A strict-correlation bound on the ground state of three electrons hopping on 9 sites of a simple cubic lattice

A finite lattice model has three spin-polarized electrons, at most one per site. The sites are A (0,0,0), B (1,0,0), C (1,1,0), D (0,0,1), E (1,0,1), F (0,1,1), G (1,1,1), H (2,1,1), J (1,2,1). The Coulomb pair energy 36/r is rounded to w = 36, 25, 21, 18, 16, 15 at squared distances r² = 1, 2, 3, 4, 5, 6. An attraction −w to H (−50 on the site itself) gives the rounded site energies v = A −15, B −21, C −25, D −16, E −25, F −18, G −36, H −50, J −25. With n_i counting the particles on site i, the Hamiltonian is Ĥ = T + Σ v_i n_i + W, where W is the total repulsion and T hops with amplitude −t = −5 along the bonds AB, AD, BC, BE, CG, DE, DF, EG, FG, GH, GJ. E₀ is its lowest eigenvalue.

Bounds are rounded outwards (lower ones down, upper ones up). Gaps come from the printed numbers.

The pair energies are
   B  C  D  E  F  G  H  J
A 36 25 36 25 25 21 15 15
B    36 25 36 21 25 21 16
C       21 25 25 36 25 25
D          36 36 25 16 16
E             25 36 25 18
F                36 18 25
G                   36 36
H                      25

Upper bounds. Without hopping, the best configuration (list of occupied sites) is AHJ, with repulsion 15 + 15 + 25 = 55 and site energy −90, so E₀ ≤ −35. A trial vector from diagonalizing 84 states gives E₀ ≤ −48.46, with ⟨n⟩ = A 0.35, B 0.25, C 0.04, D 0.24, E 0.14, F 0.04, G 0.26, H 0.98, J 0.69 (rounding makes them total 2.99). Gaps are relative to the 13.46 that hopping gains.

Lower bounds. For any potential u, Ĥ = (T + Σ (v_i + u_i) n_i) + (W − Σ u_i n_i). The first part describes free fermions, and is at least the sum of its lowest filled levels, which are rounded down here. The second is classical, and is at least its minimum over the 84 configurations.
1. Take u = 0. The filled levels sum to −52.04 − 40.52 − 29.89 = −122.45. The classical minimum is 55, at AHJ. So E₀ ≥ −67.45 (gap 141%).
2. Take u = −v, which leaves bare hopping. The filled levels sum to −13.99 − 7.37 − 5.00 = −26.36. The classical minimum is 55 − 90 = −35, at AHJ. So E₀ ≥ −61.36 (gap 96%).
3. Take the mean field of the trial occupations, Σ_{j≠i} w_ij ⟨n_j⟩, rounded and shifted: u = (8, 18, 32, 13, 29, 25, 42, 0, 5). The filled levels sum to −50.47 − 21.03 − 14.33 = −85.83. The classical minimum is 75 − 86 = −11, at CEF. So E₀ ≥ −96.83 (gap 359%).
4. Maximize over u, which is Kohn–Sham theory with the strictly correlated functional, and round: u = (0, 7, 14, 2, 13, 7, 26, 14, 9). The filled levels sum to −37.11 − 25.99 − 19.54 = −82.64. The classical minimum is 72 − 40 = 32, at AGH (tied with AHJ, BFH, BHJ, CDH, CEJ, DHJ and EHJ). So E₀ ≥ −50.64 (gap 16%).

Before u is rounded, mixtures of the free ground states and of the classical minima share one density, A 0.34, B 0.24, C 0.09, D 0.24, E 0.18, F 0.09, G 0.34, H 0.98, J 0.49 (uncertified; rounding makes them total 2.99). The determinant of the filled levels is itself a trial state, with energy at most −47.0. The gap of 2.18 has two sources: the trial vector lies 0.84 above step 4's sum of levels and 1.34 above its classical minimum. Eight of the vector's likeliest configurations are
configuration | repulsion W | Σu | W − Σu above its minimum | probability
AHJ | 15 + 15 + 25 = 55 | 23 | 0 | 0.201
BHJ | 21 + 16 + 25 = 62 | 30 | 0 | 0.170
DHJ | 16 + 16 + 25 = 57 | 25 | 0 | 0.167
EHJ | 25 + 18 + 25 = 68 | 36 | 0 | 0.106
AGH | 21 + 15 + 36 = 72 | 40 | 0 | 0.102
BGH | 25 + 21 + 36 = 82 | 47 | 3 | 0.056
DGH | 25 + 16 + 36 = 77 | 42 | 3 | 0.055
EGH | 36 + 25 + 36 = 97 | 53 | 12 | 0.017

Changing the hopping, with u optimized anew and each gap relative to that hopping's gain:
t | E₀ ≥, with u = 0 | E₀ ≥, best u | E₀ ≤ | gap
1 | −56.8 | −36.482 | −36.387 | 6.8%
2 | −58.6 | −39.36 | −38.82 | 14%
5 | −67.5 | −50.64 | −48.46 | 16%
8 | −78.5 | −62.75 | −59.83 | 12%
20 | −127.5 | −114.51 | −109.04 | 7.4%
80 | −440.0 | −424.62 | −417.08 | 2.0%